Closed-form bounds for a C₂₂H₁₆ hydrocarbon with four hexagons in the Hubbard model

The molecule is C₂₂H₁₆, with the SMILES C=Cc1ccc2ccc3cc(C=C)c4ccccc4c3c2c1. Its 22 carbons, numbered in that order, have one π orbital each, and the 25 bonds are 1–2–…–13, 14–15–…–22, 3–22, 6–21, 9–20, 11–14 and 14–19. The Hamiltonian is H = −t Σ hᵢⱼ + U Σ nᵢ↑nᵢ↓, where hᵢⱼ = Σσ (c†ᵢσ cⱼσ + h.c.) hops along a bond. Here t = 1 and U = 8, so energies are in units of t.

We bracket E₀, the lowest energy of this finite lattice model with 22 π electrons, from the bond graph and its spectrum. Working figures are rounded, while bounds come from interval arithmetic.

Bounds are rounded outwards (lower ones down, upper ones up), and working figures to the nearest. Gaps and percentages come from the printed bounds.

The graph is bipartite, with the 11 atoms 1, 3, 5, 7, 9, 11, 13, 15, 17, 19 and 21 on one sublattice and 11 on the other, so by Lieb's theorem the ground state has spin 0. Its adjacency matrix A has no zero eigenvalues, and the eigenvalues are ±x, where y = x² solves y¹¹ − 25y¹⁰ + 264y⁹ − … − 64 = 0. So x = 2.53796, 2.21598, 1.86285, 1.72667, 1.48198, 1.30604, 1 (twice), 0.87724, 0.54328 and 0.47942. Dropping the repulsion gives E₀ ≥ −2Σx ≥ −30.063.

Langer and Mattis's bound splits H − 44 by spin, into two copies of Tσ + 2Σsᵢ(nᵢσ − ½), where Tσ is one spin's hopping and sᵢ = 2nᵢ,−σ − 1 = ±1 is conserved. With s the diagonal matrix of those signs, each is at least −½tr√(A² + 4 − 2(As + sA)). Changing sign on one sublattice reverses only the last term, so by concavity it can be dropped:
E₀ ≥ 44 − tr√(A² + 4) ≈ 44 − 2(3.2313 + 2.9851 + 2.7332 + 2.6422 + 2.4892 + 2.3887 + 2×2.2361 + 2.1839 + 2.0725 + 2.0567) = −10.5100, and the certified bound is E₀ ≥ −10.510.

Counting closed walks avoids the eigenvalues. From tr A² = 50, Jensen's inequality gives E₀ ≥ 44 − 22√(25/11 + 4) ≥ −11.100. The graph has 25 bonds, 36 two-bond paths, 53 three-bond paths, eight three-armed stars and four 6-cycles, so tr A⁴ = 2×25 + 4×36 = 194 and tr A⁶ = 2×25 + 12×36 + 6×53 + 12×8 + 12×4 = 944. The Gauss rule with these moments of y = x² has nodes at the roots of 442y² − 2767y + 2391, 1.0353 and 5.2248, with weights 15.5022 and 6.4978. It can only overestimate √(y + 4), whose fourth derivative is negative, so E₀ ≥ −10.522, which recovers 98% of the 0.590 that Jensen lost.

For upper bounds, let the two spins fill the negative levels of −A with opposite staggered potentials ±Δ. At Δ = 3.7, with ω = √(x² + Δ²), each eigenvalue ±x contributes −x²/ω to the hopping energy and Δ/ω to the total staggered moment.

x | eigenvalues | ω | x²/ω | Δ/ω
2.53796 | 2 | 4.48679 | 1.43560 | 0.82464
2.21598 | 2 | 4.31284 | 1.13859 | 0.85790
1.86285 | 2 | 4.14249 | 0.83771 | 0.89318
1.72667 | 2 | 4.08306 | 0.73019 | 0.90618
1.48198 | 2 | 3.98576 | 0.55103 | 0.92830
1.30604 | 2 | 3.92374 | 0.43472 | 0.94298
1.00000 | 4 | 3.83275 | 0.26091 | 0.96536
0.87724 | 2 | 3.80257 | 0.20238 | 0.97303
0.54328 | 2 | 3.73967 | 0.07892 | 0.98939
0.47942 | 2 | 3.73093 | 0.06160 | 0.99171

The hopping energy is −11.98512, and the moment per atom is m = 0.930730. Each atom's double occupancy is (1 − mᵢ²)/4, and uneven moments only lower the total, so this spin-density wave's repulsion is at most 44(1 − m²) ≈ 5.88463, and E₀ ≤ −6.100. A self-consistent unrestricted determinant reaches −6.114, with |n↑ − n↓| = 0.97 (1, 13), 0.94 (2, 4, 5, 7, 8, 10, 12, 15, 16, 17, 18, 22) and 0.91 (3, 6, 9, 11, 14, 19, 20, 21) on the atoms in brackets.

A product of singlets puts the six-electron ground state on the hexagons {3, 4, 5, 6, 21, 22} and {9, 10, 11, 14, 19, 20} (at most −2.0481 each) and the two-electron one on 1–2, 7–8, 12–13, 15–16 and 17–18 (4 − √20 = −0.4721 each). The other eight bonds average to zero, so E₀ ≤ −6.456.

With the product of singlets, −10.510 ≤ E₀ ≤ −6.456, a gap of 63% of that state's binding energy from separate atoms. Redoing the closed-form constructions at other U, with Δ retuned (to 0, the free determinant, for U ≤ 2), gives:

U | E₀ ≥ | ≤ spin-density wave | ≤ product of singlets | gap to the best of these
0.5 | −27.476 | −27.312 | −23.378 | 0.60%
1 | −25.200 | −24.562 | −21.009 | 2.6%
2 | −21.449 | −19.062 | −16.999 | 13%
4 | −16.215 | −11.452 | −11.479 | 41%
16 | −5.919 | −3.105 | −3.351 | 77%